Weighted clusters for the spin-1/2 Heisenberg model on the stacked anisotropic triangular lattice, J = (0.5, 0.2, 1)

Spins 1/2 sit on the infinite stacked anisotropic triangular lattice (identical layers directly above each other). Its 3D cell has one site (A), and A(0,1,0) is A shifted by (0,1,0) cells. Each cell's four bonds form three symmetry classes:
class 1, J₁ = 0.5: A–A(0,1,0), A–A(1,−1,0) (in a layer, making sheets)
class 2, J₂ = 0.2: A–A(1,0,0) (in a layer, making chains)
class 3, J₃ = 1: A–A(0,0,1) (between layers, making chains)
H = Σ J Sᵢ·Sⱼ counts each bond once, with ħ = 1. Bound the ground-state energy per site, e.

Bounds are rounded outwards (lower ones down, upper ones up), and a tiny safety margin can shift even round values. Gaps and percentages come from the printed numbers.

Let c₁, c₂, c₃ be the means of ⟨S·S⟩ over each class. Then e = c₁ + 0.2 c₂ + c₃. Adding angular momenta shows 2c₂ + 2c₃ ≥ −3/2 on a four-arm star (A, A(1,0,0), A(−1,0,0), A(0,0,1), A(0,0,−1)), 2c₁ + 2c₃ ≥ −3/2 on a four-arm star (A, A(0,1,0), A(0,−1,0), A(0,0,1), A(0,0,−1)) and 4c₁ + 2c₃ ≥ −2 on a six-arm star (A, A(0,1,0), A(0,−1,0), A(0,0,1), A(0,0,−1), A(1,−1,0), A(−1,1,0)). Multiplying by 0.1, 0.3 and 0.1 and summing gives e ≥ −0.8000.

Any state bounds e from above. These repeat a unit along the given cell vectors, perhaps with commuting or disjoint gates on top, so that interval arithmetic can evaluate them on the infinite lattice.
optimized unit | repeated by | e ≤
two unentangled spins | (1,0,0) (0,1,1) (0,1,−1) | −0.45 + 10⁻⁶
two spins with 8 commuting gates exp(−iθSᶻSᶻ), one a bond, in local axes | (1,0,0) (0,1,1) (0,1,−1) | −0.5654
one 14-site cluster | (3,−1,−1) (1,0,2) (0,2,0) | −0.5394
one 14-site cluster joined by three 4-site and one 2-site gate | (3,−1,−1) (1,0,2) (0,2,0) | −0.5607

For Anderson's cluster bound, spread one cell's total couplings, 1 for c₁, 0.2 for c₂ and 1 for c₃, over the matching terms in a cluster, to make an operator W. Averaged over its symmetry copies, ⟨W⟩ = e in the ground state, so e ≥ λ for its lowest eigenvalue λ. The weights can be tuned, and other terms added with weights that cancel over equivalent places, since neither changes that average. These are six of 46 clusters tried with tuned weights, each the best trade-off of bound and simplicity in its size range, except IV, picked as a weaker contrast:
I, a triangle with two of its 15 neighbours: A, A(1,0,0), A(0,1,0), A(0,1,1), A(0,1,−1)
II, A with six of its eight neighbours: A, A(0,0,1), A(0,0,−1), A(0,1,0), A(0,−1,0), A(1,−1,0), A(−1,1,0)
III, A with six of its eight neighbours and four further sites: A, A(0,0,1), A(0,0,−1), A(0,1,0), A(0,−1,0), A(1,−1,0), A(−1,1,0), A(1,−2,0), A(−1,2,0), A(0,0,2), A(0,0,−2)
IV, a class-2 bond with six of its twelve neighbours and four further sites: A, A(1,0,0), A(0,1,0), A(1,−1,0), A(0,0,1), A(0,0,−1), A(1,0,1), A(1,0,−1), A(0,1,1), A(0,1,−1), A(1,−1,1), A(1,−1,−1)
V, A with its eight neighbours and four further sites: A, A(1,0,0), A(−1,0,0), A(0,0,1), A(0,0,−1), A(0,1,0), A(0,−1,0), A(1,−1,0), A(−1,1,0), A(1,−2,0), A(−1,2,0), A(0,0,2), A(0,0,−2)
VI, A with its eight neighbours and six further sites: A, A(1,0,0), A(−1,0,0), A(0,0,1), A(0,0,−1), A(0,0,2), A(0,0,−2), A(0,1,0), A(0,−1,0), A(1,−1,0), A(−1,1,0), A(1,0,1), A(1,0,−1), A(−1,0,1), A(−1,0,−1)

The table has certified lower bounds on e, with the number of free weights in brackets. The gap is from a row's best bound to the best trial state's energy, relative to that energy's magnitude, 0.5654.
cluster | sites | bonds by class | equal weights | tuned weights | added pair terms | added four-site terms | gap | seconds
I | 5 | 2+1+2 | −0.7001 | none free | none free | none free | 24% | <0.1
II | 7 | 4+2+2 | −0.6501 | none free | none free | none free | 15% | <0.1
III | 11 | 8+2+4 | −0.8097 | −0.6361 (2) | −0.6355 (4) | none free | 12% | 0.5
IV | 12 | 12+3+8 | −0.7219 | −0.6820 (3) | −0.6796 (6) | −0.6775 (38) | 20% | 2
V | 13 | 12+4+4 | −0.8091 | −0.6360 (4) | −0.6355 (7) | −0.6352 (24) | 12% | 4
VI | 15 | 8+8+8 | −0.7378 | −0.6359 (5) | −0.6337 (12) | not run | 12% | 12
On VI, tuned weights close 59% of the gap from −0.7378 and added pair terms 1.3%. The 11 sites of III beat the 12 of IV by 0.042.

Number the sites of III from 1 to 11. Each row's terms share its weight evenly.
for | terms | equal weight | mean in a ground state of that W | tuned weight
c₁ | 1–4, 1–5, 1–6, 1–7 | 0.5 | −0.301 | 1
c₁ | 4–9, 5–8, 6–8, 7–9 | 0.5 | −0.493 | 0
c₂ | 4–7, 5–6 | 0.2 | 0.250 | 0.2
c₃ | 1–2, 1–3 | 0.5 | −0.253 | 0.9
c₃ | 2–10, 3–11 | 0.5 | −0.672 | 0.1
Equal weights let c₃ be −0.672 on 2–10 but −0.253 on the equivalent 1–2. Tuning gives these two terms the weights 0.050 and 0.45, and both means become −0.400 in a mixture of the tuned W's lowest states. For total Sᶻ = 1/2, 3/2, 5/2, 7/2, 9/2, W's lowest levels are −0.6360, −0.6360, −0.6360, −0.6120, −0.5778, and no other sector goes below the least of them. With these rounded weights, interval Cholesky factorization proves W ≥ −0.6361, so e ≥ −0.6361.

That optimum still tells apart operators that the lattice makes equivalent. Added terms equalize the set below, the best of up to four tried, using one of the two further free weights.
added terms | mean beforehand | weight
S·S on 1–8, 1–9 | 0.193 | −0.011
S·S on 4–6, 5–7 | 0.250 | 0.011
The five earlier weights are now 1.007, −0.007, 0.2, 0.9, 0.1. With this rounding, W ≥ −0.6355, so e ≥ −0.6355, a gain of 0.0006.

The best lower bound is the table's entry for VI with added pair terms, whose certificate isn't printed. So −0.6337 ≤ e ≤ −0.5654, which is 0.1154 to 0.1837 below the unentangled state's −0.45. Diagonalizing 16 sites with periods (2,−2,−1) (1,2,−1) (1,0,2) gives an uncertified −0.5062, which the upper bound rules out for the infinite lattice.
uncertified mean | optimum of cluster VI | best trial state | difference × coefficient in e
c₁ | −0.2325 | −0.2473 | −0.0148
c₂ | 0.0687 | 0.1953 | 0.0253
c₃ | −0.4149 | −0.3572 | 0.0577
The last column adds up to 0.0682, which differs from cluster VI's gap of 0.0683 owing to rounding.

Retuning cluster V, without added terms, at other values of J₁ gives these bounds, beside its uncertified means:
J₁ | e ≥ | c₁ | c₂ | c₃
−0.1 | −0.5084 | 0.05 | −0.20 | −0.46
0.1 | −0.5093 | −0.06 | −0.19 | −0.46
0.3 | −0.5574 | −0.16 | −0.07 | −0.45
0.7 | −0.7544 | −0.31 | 0.24 | −0.37
0.9 | −0.8824 | −0.33 | 0.25 | −0.34
1.3 | −1.1527 | −0.35 | 0.25 | −0.31
Used as a trial state at another J₁, the original ground state has energy e + (2c₁)(J₁ − 0.5), which can't be below that row's bound. Since e ≤ −0.5654, J₁ = 1.3 gives c₁ ≥ (−1.1527 + 0.5654)/1.6 ≥ −0.368 and J₁ = 0.1 gives c₁ ≤ (−0.5093 + 0.5654)/(−0.8) ≤ −0.070.